Anticommutation bounds for the Kitaev model in a field on a 15-site fragment of the honeycomb lattice

With Pauli matrices X, Y, Z on 15 sites, H is the sum of
−3XᵢXⱼ on i–j = 1–3, 4–7, 5–8, 9–12, 11–13
−YᵢYⱼ on i–j = 5–6, 7–8, 11–12, 14–15
−ZᵢZⱼ on i–j = 1–2, 3–5, 6–9, 7–10, 8–11, 13–14
−Zᵢ on every site
Bound its lowest eigenvalue E₀.

Bounds, including those on the stars' eigenvalues, are rounded outwards (lower ones down, upper ones up). Percentages come from the printed bounds.

The 30 terms alone give E₀ ≥ −5×3 − 25×1 = −40. If strings P anticommute in pairs, (Σ cP)² = Σ c². Split H into such groups, and add up their minima:
  −3X₁X₃ − Z₁Z₂ ≥ −√10
  −3X₄X₇ − Y₇Y₈ − Z₇ ≥ −√11
  −3X₅X₈ − Y₅Y₆ − Z₅ ≥ −√11
  −3X₉X₁₂ − Z₉ ≥ −√10
  −3X₁₁X₁₃ − Y₁₁Y₁₂ − Z₈Z₁₁ ≥ −√11
  −Y₁₄Y₁₅ − Z₁₄ ≥ −√2
  the 15 terms left, one by one, ≥ −15
So E₀ ≥ −2×√10 − 3×√11 − √2 − 15×1 ≥ −32.689.

Halving some terms between two groups does better:
  −1.5X₁X₃ − Z₁Z₂ ≥ −√3.25
  −1.5X₁X₃ − Z₃ ≥ −√3.25
  −1.5X₄X₇ − 0.5Y₇Y₈ − Z₇Z₁₀ ≥ −√3.5
  −1.5X₄X₇ − 0.5Y₇Y₈ − Z₇ ≥ −√3.5
  −1.5X₅X₈ − 0.5Y₅Y₆ − Z₃Z₅ ≥ −√3.5
  −1.5X₅X₈ − 0.5Y₅Y₆ − Z₅ ≥ −√3.5
  −1.5X₉X₁₂ − 0.5Y₁₁Y₁₂ − Z₁₂ ≥ −√3.5
  −1.5X₉X₁₂ − Z₉ ≥ −√3.25
  −1.5X₁₁X₁₃ − 0.5Y₁₁Y₁₂ − Z₈Z₁₁ ≥ −√3.5
  −1.5X₁₁X₁₃ − Z₁₃ ≥ −√3.25
  −0.5Y₁₄Y₁₅ − Z₁₃Z₁₄ ≥ −√1.25
  −0.5Y₁₄Y₁₅ − Z₁₅ ≥ −√1.25
  the 9 terms left, one by one, ≥ −9
So E₀ ≥ −4×√3.25 − 6×√3.5 − 2×√1.25 − 9×1 ≥ −29.673.

Or split H into stars, each with the field on a site and half of each of its bonds. Their lowest eigenvalues are at least −2.122 for {1,3,9,13}, −1.5 for {2,10}, −1.803 for {4}, −2.18 for {5,7,8,11}, −1.582 for {6,14}, −1.871 for {12} and −1.119 for {15}, so E₀ ≥ −28.165.

From above, take a stabilizer state with Z₁ = Z₂ = Z₃ = Z₅ = Z₆ = Z₈ = Z₁₀ = Z₁₁ = Z₁₃ = Z₁₄ = Z₁₅ = X₄X₇ = X₉X₁₂ = +1. Then Z₁Z₂ = Z₁·Z₂ = +1, Z₃Z₅ = Z₃·Z₅ = +1, Z₈Z₁₁ = Z₈·Z₁₁ = +1 and Z₁₃Z₁₄ = Z₁₃·Z₁₄ = +1. The other 13 terms average 0, as each anticommutes with one of these (X₁X₃ with Z₁, X₅X₈ with Z₅, X₁₁X₁₃ with Z₁₁, Y₅Y₆ with Z₅, Y₇Y₈ with Z₈, Y₁₁Y₁₂ with Z₁₁, Y₁₄Y₁₅ with Z₁₄, Z₆Z₉ with X₉X₁₂, …). So E₀ ≤ −2×3 − 15×1 = −21.

A Lanczos vector on 32,768 states certifies E₀ ≤ −27.06204. Relative to that upper bound, the groups are 9.6% off, the stars 4.1% and the stabilizer state 22%. A moment bound minimizes ⟨H⟩ requiring only ⟨O†O⟩ ≥ 0, for O in the span of 1 and:
  the 45 single Paulis (156 moments after symmetry): E₀ ≥ −29.431, 8.8% off
  the 30 terms, knowing only which anticommute (Lovász): E₀ ≥ −27.562, 1.8% off
  the terms, with their true products (410 moments): E₀ ≥ −27.230, 0.62% off
  + all strings on a site or bond (1290 moments, 0.9 s): E₀ ≥ −27.0684, 0.024% off
  + products of touching terms (1636 moments, 2 s): E₀ ≥ −27.0631, 0.0039% off

Uncertified means of each type of term:
term | Lovász | last relaxation | a ground state
XX | 0.674 | 0.655 | 0.655
YY | 0.297 | 0.229 | 0.229
ZZ | 0.723 | 0.682 | 0.682
Z | 0.794 | 0.815 | 0.815